The lowest energy per electron in the attractive Hubbard model on the tetragonal lattice

Spin-½ electrons move on an infinite three-dimensional lattice. The bond vectors, in the lattice basis, are of two types:
  α (in the layers): (1,0,0), (0,1,0), with t = 1
  β (between layers): (0,0,1), with t = 0.3
Each site has six bonds.

  H = −Σ_bonds t T_ij + Σ_sites U d_i,

with T_ij = Σ_σ (c†_iσ c_jσ + h.c.), n_i = n_i↑ + n_i↓ and d_i = n_i↑ n_i↓. Here U = −4. What is the least x = x_c for which H + xN ≥ 0 at every electron number N? Then −x_c is the infimum of the energy per electron.

Bounds are rounded outwards (lower ones down, upper ones up), and Lanczos's values of Δ up. Percentages come from the printed bounds.

A lower bound on x_c. A pair of energy Δ shows that x_c ≥ −Δ/2. The one-electron band is ε = −2 cos k₁ − 2 cos k₂ − 0.6 cos k₃. Apply c†_i↑ c†_i↓, summed over the cells R with phase exp(ik·R) at k = (0, 0, 0), to the empty lattice. Lanczos's recursion from this state has the diagonal elements −4, 0, 0, 0, 0 and squared couplings 16.72, 114481/5225, ≈19.264, ≈22.276. Numbers marked ≈ are rounded from exact fractions, which the later steps use. Two vectors give Δ = −2 − √(4 + 16.72) ≤ −6.5519, and further ones −7.5729, −8.0333 and −8.3246.
A larger basis has every configuration, up to translation, that H reaches in a few steps from a pair within one site. With 129 of them, the lowest Δ is about −8.387 at k = (0, 0, 0), −8.179 at (0, 0, π/2), −7.920 at (0, 0, π), −5.949 at (0, π, 0), −5.656 at (0, π, π), −4.176 at (π, π, 0) and −4.000 at (π, π, π). At k = (0, 0, 0) the proved bounds are:
steps | configurations | x_c is at least
1 | 7 | 3.2759
2 | 25 | 3.7893
3 | 63 | 4.0424
4 | 129 | 4.1935
6 | 377 | 4.3587
8 | 833 | 4.4413
One electron at k = (0, 0, 0) has energy at most −4.6000, so x_c ≥ 4.6, which is better.

An upper bound. Spread the terms of one cell of H + xN over equivalent places in a cluster operator h, or in several (I, II, …). The whole is then a positive sum of symmetric copies of these, so if the empty state is lowest in each, it is an exact ground state. The table has the least x for which this was proved, with each type of term's total shared equally and with the shares optimized. In equal sharing, each of several clusters counts once for every symmetric copy that it has per cell. Sites are named by position, so 100 is the site at (1,0,0).
row | sites | bonds | equal weights | optimized | excess over 4.6 | seconds
(a) | 000 010; 000 001 | 1α; 1β | 7.083 | 5.708 | 24% | <0.1
(b) | 000 001 010 | 1α 1β | 7.133 | 5.437 | 18% | <0.1
(c) | 000 001 010 011 | 2α 2β | 5.381 | 5.381 | 17% | <0.1
(d) | 000 001 010 100 | 2α 1β | 6.633 | 5.249 | 14% | <0.1
(e) | 000 001 010 100 110 | 4α 1β | 5.739 | 5.151 | 12% | <0.1
(f) | 001 010 011 021 111 | 3α 1β | 6.734 | 5.140 | 12% | <0.1
(g) | 000 001 010 011 100 110 | 5α 2β | 5.563 | 5.088 | 11% | 0.2
(h) | 011 101 110 111 121 211 | 4α 1β | 6.988 | 5.064 | 10% | 0.2
(i) | 001 010 011 021 101 111 121 | 7α 1β | 5.590 | 5.023 | 9.2% | 0.7
(j) | 011 101 110 111 112 121 211 | 4α 2β | 7.870 | 5.014 | 9.0% | 0.6
(k) | 000 001 010 011 100 101 110 111 | 8α 4β | 5.025 | 5.025 | 9.2% | 2
(l) | 011 021 101 110 111 112 121 211 | 6α 2β | 6.842 | 4.975 | 8.2% | 3

Row (a), with sites numbered from 1 as listed, has bonds α 12 in I and β 12 in II. At x = 5.71, take
  h on I = −2 T_12 − 3.478(d_1 + d_2)/2 + 4.965(n_1 + n_2)/2.
  h on II = −0.3 T_12 − 0.522(d_1 + d_2)/2 + 0.745(n_1 + n_2)/2.
With 1, 2, … electrons the lowest levels are all positive: about 0.48, 0.002, 3.71, 6.45 on I; 0.07, 0.0005, 0.56, 0.97 on II. So x_c ≤ 5.71. The table's 5.708 has a separate certificate, not shown, with less rounded coefficients.

Row (b) has bonds α 13, β 12. At x = 5.44, take
  h = −2 T_13 − 0.3 T_12 − 2.627 d_1 + 0.195 d_2 − 1.568 d_3 + 3.033 n_1 + 0.069 n_2 + 2.338 n_3.
The levels are all positive: about 0.0009, 0.002, 0.19, 0.49, 4.27, 6.88. So x_c ≤ 5.44. The table's 5.437 has a separate certificate.

Row (e) has bonds α 13 14 35 45, β 12. At x = 5.16, take
  h = −1.353(T_13 + T_14)/2 − 0.647(T_35 + T_45)/2 − 0.3 T_12 − 1.735 d_1 − 0.031 d_2 − 1.768(d_3 + d_4)/2 − 0.466 d_5 + 2 n_1 + 0.218 n_2 + 2.262(n_3 + n_4)/2 + 0.68 n_5.
The levels are all positive: about 0.08, 0.004, 0.22, 0.41, 1.17, 1.64, 2.49, 2.96, 4.97, 6.32. So x_c ≤ 5.16. The table's 5.151 has a separate certificate.

Row (g) has bonds α 13 15 24 36 56, β 12 34. At x = 5.09, take
  h = −0.716 T_13 − 1.008(T_15 + T_36)/2 + 0.04 T_24 − 0.316 T_56 − 0.3(T_12 + T_34)/2 − 2.674(d_1 + d_3)/2 + 0.015(d_2 + d_4)/2 − 1.341(d_5 + d_6)/2 + 3.189(n_1 + n_3)/2 + 0.104(n_2 + n_4)/2 + 1.797(n_5 + n_6)/2.
The levels are all positive: about 0.001, 0.0009, 0.002, 0.006, 0.15, 0.27, 1.08, 1.53, 2.48, 3.02, 4.86, 6.18. So x_c ≤ 5.09. The table's 5.088 has a separate certificate.

Row (l) is best, and equal weights reach only 5.025. Result: 4.6 ≤ x_c ≤ 4.975. So no larger complex can lie more than 0.375 per electron below the best of the trial states. The upper bound comes from row (l), by a separate certificate that is not shown.